Grand potential of free fermions on a three-dimensional net with coordination 5 at T = 1

The infinite net has sites A and B in each cell (r₁,r₂,r₃). The bonds are A–A(0,1,0), A–B, A–B(0,0,−1), A–B(−1,1,0), B–B(1,0,0) and their translates, where a bare letter means cell 0. Spinless fermions hop with the one-particle matrix h, whose elements are −1 on every bond, with site energies 2 on A and 0 on B measured from the chemical potential. With Boltzmann's constant 1, bound W = 1/2 − T ln 2 − Ω, where Ω is the grand potential per site.

Bounds are rounded outwards (lower ones down, upper ones up), and the gaps between them come from the printed numbers.

Over h's eigenvalues ε, Ω = ⟨ε⟩/2 − T⟨ln 2cosh(ε/2T)⟩. So W is the mean of g(x) = ln cosh((1/2)√x) over the spectrum of x = h². As a sum of T ln(1 + x/ν²) over Matsubara frequencies ν, g has derivatives of alternating sign. The absolute entries of h map the site weights (3, 2) to (18, 13), at most 13/2 times as much, so x ≤ 169/4.

Summing the squares in a row of hᵏ gives the diagonal of h²ᵏ.
At A, h²: 2² + 5×1² = 9; h⁴: 9² + 2×4² + 5×2² + 16×1² = 149; h⁶: 32² + 2×22² + 2×14² + 13² + 4×6² + 2×5² + 10×4² + 6×3² + 17×2² + 22×1² = 3051.
At B, h²: 5×1² = 5; h⁴: 5² + 5×2² + 16×1² = 61; h⁶: 2×14² + 13² + 2×10² + 3×6² + 2×5² + 4×4² + 6×3² + 23×2² + 22×1² = 1151.

For k = 0, 1, …, the moments mₖ = ⟨xᵏ⟩ begin 1, 7, 105, 2101, 49345, 1284457, 35907759, 1056767047. The means of (169/4 − x)xᵏ begin 141/4, 763/4, 9341/4, 157689/4, 3201477/4, 73442197/4.

A Gauss, Radau or Lobatto rule replaces the spectrum by a few weighted nodes with the same moments up to order K, fixing none, one or both ends of x's range as nodes. The others are the roots of a polynomial that is orthogonal under the weight which vanishes at those ends. The rule integrates a Hermite interpolant of g, whose remainder has one sign, so rules with a node at 0 give lower bounds and the others upper bounds.
K = 1: Lobatto gives (141/169) g(0) + (28/169) g(169/4), so W ≥ 0.423.
   Gauss gives g(7), so W ≤ 0.699.
K = 2: Radau gives (8/15) g(0) + (7/15) g(15), so W ≥ 0.589.
   Radau gives 0.9569 g(763/141) + 0.04312 g(169/4) ≈ 0.5389 + 0.1103, so W ≤ 0.650.
K = 3: Lobatto gives 0.4655 g(0) + 0.51924 g(9341/763) + 0.015225 g(169/4) ≈ 0 + 0.5639 + 0.0390, so W ≥ 0.602.
   Gauss, from the roots of 28x² − 683x + 1841, gives 0.78519 g(3.0858) + 0.2148 g(21.31) ≈ 0.2704 + 0.3490, so W ≤ 0.620.
K = 4: Radau, from the roots of 1841x² − 62405x + 383512, gives 0.3650 g(0) + 0.52923 g(8.0638) + 0.10577 g(25.833) ≈ 0 + 0.41465 + 0.19613, so W ≥ 0.6107.
   Radau, from the roots of 367456x² − 7553483x + 16531213, gives 0.72030 g(2.4902) + 0.273358 g(18.0659) + 0.006339 g(169/4) ≈ 0.20420 + 0.39533 + 0.01622, so W ≤ 0.6158.
K = 5: Lobatto, from the roots of x² − 29.3310x + 152.414, gives 0.3281 g(0) + 0.5199 g(6.750) + 0.1490 g(22.58) + 0.002988 g(169/4) ≈ 0 + 0.3523 + 0.2520 + 0.0076, so W ≥ 0.6119.
   Gauss, from the roots of 69991x³ − 3065051x² + 31473418x − 45534662, gives 0.6102 g(1.725) + 0.33424 g(12.953) + 0.05558 g(29.11) ≈ 0.1231 + 0.3788 + 0.1117, so W ≤ 0.6136.

Gaps are relative to the last row's midpoint, W ≈ 0.613, and some odd K are skipped.
K | W ≥ | W ≤ | gap/W
6 | 0.61266 | 0.61319 | 0.086%
7 | 0.61276 | 0.61294 | 0.029%
8 | 0.612832 | 0.612890 | 0.0095%
10 | 0.6128529 | 0.6128596 | 0.0011%
12 | 0.61285540 | 0.61285620 | 0.00013%
13 | 0.61285558 | 0.61285587 | 4.7×10⁻⁵%
These rules and 14 exact moments took 0.2 s. The high-temperature series begins 7/8 − 35/64 + 2101/2880 − 167773/129024 ≈ −0.2427, with growing terms from the second on. Over a range of T, K = 8 gives:
T | W ≥ | W ≤
4 | 0.210847 | 0.210848
2 | 0.385189 | 0.385190
1 | 0.612832 | 0.612890
1/2 | 0.8165 | 0.8195
1/4 | 0.944 | 0.963

Now reverse the hopping's sign on the A–B(−1,1,0) bonds.
At A, h²: 2² + 5×1² = 9; h⁴: 9² + 2×4² + 3×2² + 16×1² = 141; h⁶: 32² + 2×20² + 13² + 2×12² + 2×6² + 10×4² + 13×2² + 30×1² = 2595.
At B, h²: 5×1² = 5; h⁴: 5² + 3×2² + 16×1² = 53; h⁶: 13² + 2×12² + 2×8² + 6² + 4×4² + 19×2² + 30×1² = 791.
The moments become 1, 7, 97, 1693, 33009, 686817, …, first differing at m₂. With the same K for both models, it takes K = 4 to prove that this lowers Ω, by W ≥ 0.6195 against the old bound, W ≤ 0.6158.